The vertical singlet–triplet gap of nitroethylene, by partitioning

Nitroethylene, C₂H₃NO₂, is the planar all-trans zigzag CH₂–CH(NO₂), numbered 1 to 2 in that order, with N3(O4, O5) on C2. Its chain bonds lie in the yz plane at ±30° to +y, with the even atoms towards +z, and all its angles are 120°, with the zigzag continued by the NO₂ on C2. It has C1–C2 = 1.33, C2–N3 = 1.45, N3–O4 = 1.23 and C–H = 1.09 Å. Ĥ is the Coulomb Hamiltonian of 6 π electrons (32 more are frozen) in 5 orbitals: π₁² π₂² π₃² of Hartree–Fock (RHF) in cc-pVDZ, and the 2 virtual π combinations closest to the STO-3G space. Its rounded integrals define a finite-basis problem, not the continuum one. Energies are in mEh, with totals counted from E(RHF) = −281.519 Eh. The Fock levels are π₁ −714 (53% on N3), π₂ −441 (53% on O5), π₃ −435 (46% on C2), π₄ 111 (31% on N3) and π₅ 276 (40% on C2). Percentages are uncertified weights of orbitals on atoms and, below, of vectors in excitations i → a of the RHF determinant (only the largest are listed). The active orbitals are then relaxed to minimize the mean energy of the two states below (CASSCF), and keep their names.

Bound G = E(triplet) − E(singlet) between the lowest states of each spin in these orbitals (labels in Cs), from growing sets of perturbatively selected configurations. Bounds are rounded outwards. Widths are taken from the printed bounds; other table entries, intermediate steps and diagnostics use unrounded values.

As an exception, the bounds on G come from the printed bounds on the two energies. The Ritz bound U is rounded up.

Each set starts from the heaviest configuration in its spin's lowest state, as found by an untimed diagonalization. The kept configurations give a Ritz bound U, with residual r. Replacing Ĥ's block among the others by anything smaller gives a lower bound, as a small Schur complement. Two choices are a flat floor q, and a scaled diagonal U + κ(D − U), with D each configuration's mean energy. The best q and κ are found from that whole block, and proved by Cholesky factorizations. For small r, the scaled bound is usually about U − e₂/κ, where e₂ = Σr²/(D − U) is the second-order correction.

The singlet (50 ¹A′ states) starts from RHF's occupations. Its largest second-order terms are 22.1 (π₂² → π₄²), 11.1 (π₃² → π₅²) and 7.98 (π₁² → π₄²). With a residual norm of 235.69 and q = 173, the flat bound is 89.77 − √(83.23² + 235.69²) ≈ −160.2.
kept | ms | U | ‖r‖ | q | flat bound | e₂ | κ | scaled bound | state that limits κ
1 | 6 | 6.6 | 236 | 173 | −160.2 | 70.3 | 0.29 | −139.2 | 24% π₂ π₃ → π₄²
2 | 4 | −14.7 | 207 | 178 | −147.1 | 48.3 | 0.33 | −121.8 | 26% π₂ π₃ → π₄²
5 | 5 | −35.2 | 164 | 203 | −121.3 | 28.2 | 0.43 | −93.7 | 21% π₂ π₃ → π₄²
9 | 5 | −51.4 | 126 | 215 | −109.8 | 15.6 | 0.49 | −85.4 | 49% π₂ → π₄
15 | 7 | −61.2 | 98.5 | 355 | −87.7 | 7.60 | 0.57 | −76.0 | 28% π₂ → π₅
22 | 7 | −68.1 | 48.0 | 395 | −73.9 | 1.65 | 0.60 | −71.2 | 29% π₂ → π₅
With 15 kept, the scaled bound is 6.0 under the uncertified −70.011, and the flat one 18. Plain U − e₂ is no bound: with 1 kept it gives −63.7, above that −70.011.

The triplet (45 ³A′ states) starts from π₂ → π₄. Left outside is a state that is 59% π₃ → π₄, too low for a useful κ. With a residual norm of 199.22 and q = 97, the flat bound is 113.38 − √(16.38² + 199.22²) ≈ −86.6.
kept | ms | U | ‖r‖ | q | flat bound | e₂ | κ | scaled bound | state that limits κ
1 | 3 | 129.8 | 199 | 97 | −86.6 | – | – | – | 59% π₃ → π₄
2 | 6 | 121.1 | 201 | 211 | −40.2 | 80.3 | 0.24 | −22.2 | 31% π₂ π₃ → π₄²
4 | 5 | 91.3 | 153 | 258 | −2.9 | 32.8 | 0.37 | 20.2 | 36% π₂ π₃ → π₄ π₅
8 | 6 | 70.7 | 113 | 316 | 18.8 | 16.6 | 0.53 | 40.4 | 17% π₂ π₃ → π₄²
15 | 6 | 58.3 | 63.8 | 320 | 23.4 | 4.28 | 0.56 | 49.2 | 17% π₁ → π₅
20 | 6 | 56.8 | 56.1 | 323 | 28.1 | 2.98 | 0.60 | 51.1 | 46% π₁ → π₄
With 15 kept, the scaled bound is 4.3 under the uncertified 53.457, and the flat one 30. Plain U − e₂ is no bound: with 4 kept it gives 58.5, above that 53.457. Ignoring the signs outside the kept 15, as Gershgorin's discs do, would cut κ from 0.56 to 0.13.

Row by row, with the better lower bound, G lies in [−93.2, 269.0], [−7.5, 242.9], [55.4, 185.0], [91.8, 156.1], [110.4, 134.3] and [119.2, 128.0]. The last is [3.24, 3.49] eV, with a width of 7.1% of the uncertified |G| = 123.5 mEh. In this space the singlet is lower, as row 3 is the first to show.

Varying C1–C2, with new orbitals and about 45% kept:
C1–C2 | singlet | energy | triplet | energy | G
1.20 Å | ¹A′, 90% RHF's occupations | [−42.4, −41.1] | ³A′, 92% π₃ → π₄ | [82.5, 85.3] | [123.6, 127.7]
1.33 Å | ¹A′, 88% RHF's occupations | [−71.2, −68.1] | ³A′, 79% π₂ → π₄ | [51.1, 56.8] | [119.2, 128.0]
1.50 Å | ¹A′, 86% RHF's occupations | [−50.2, −49.0] | ³A′, 65% π₃ → π₄ | [53.21, 53.95] | [102.21, 104.15]
1.60 Å | ¹A′, 83% RHF's occupations | [−22.8, −21.4] | ³A′, 72% π₃ → π₄ | [57.36, 58.04] | [78.76, 80.84]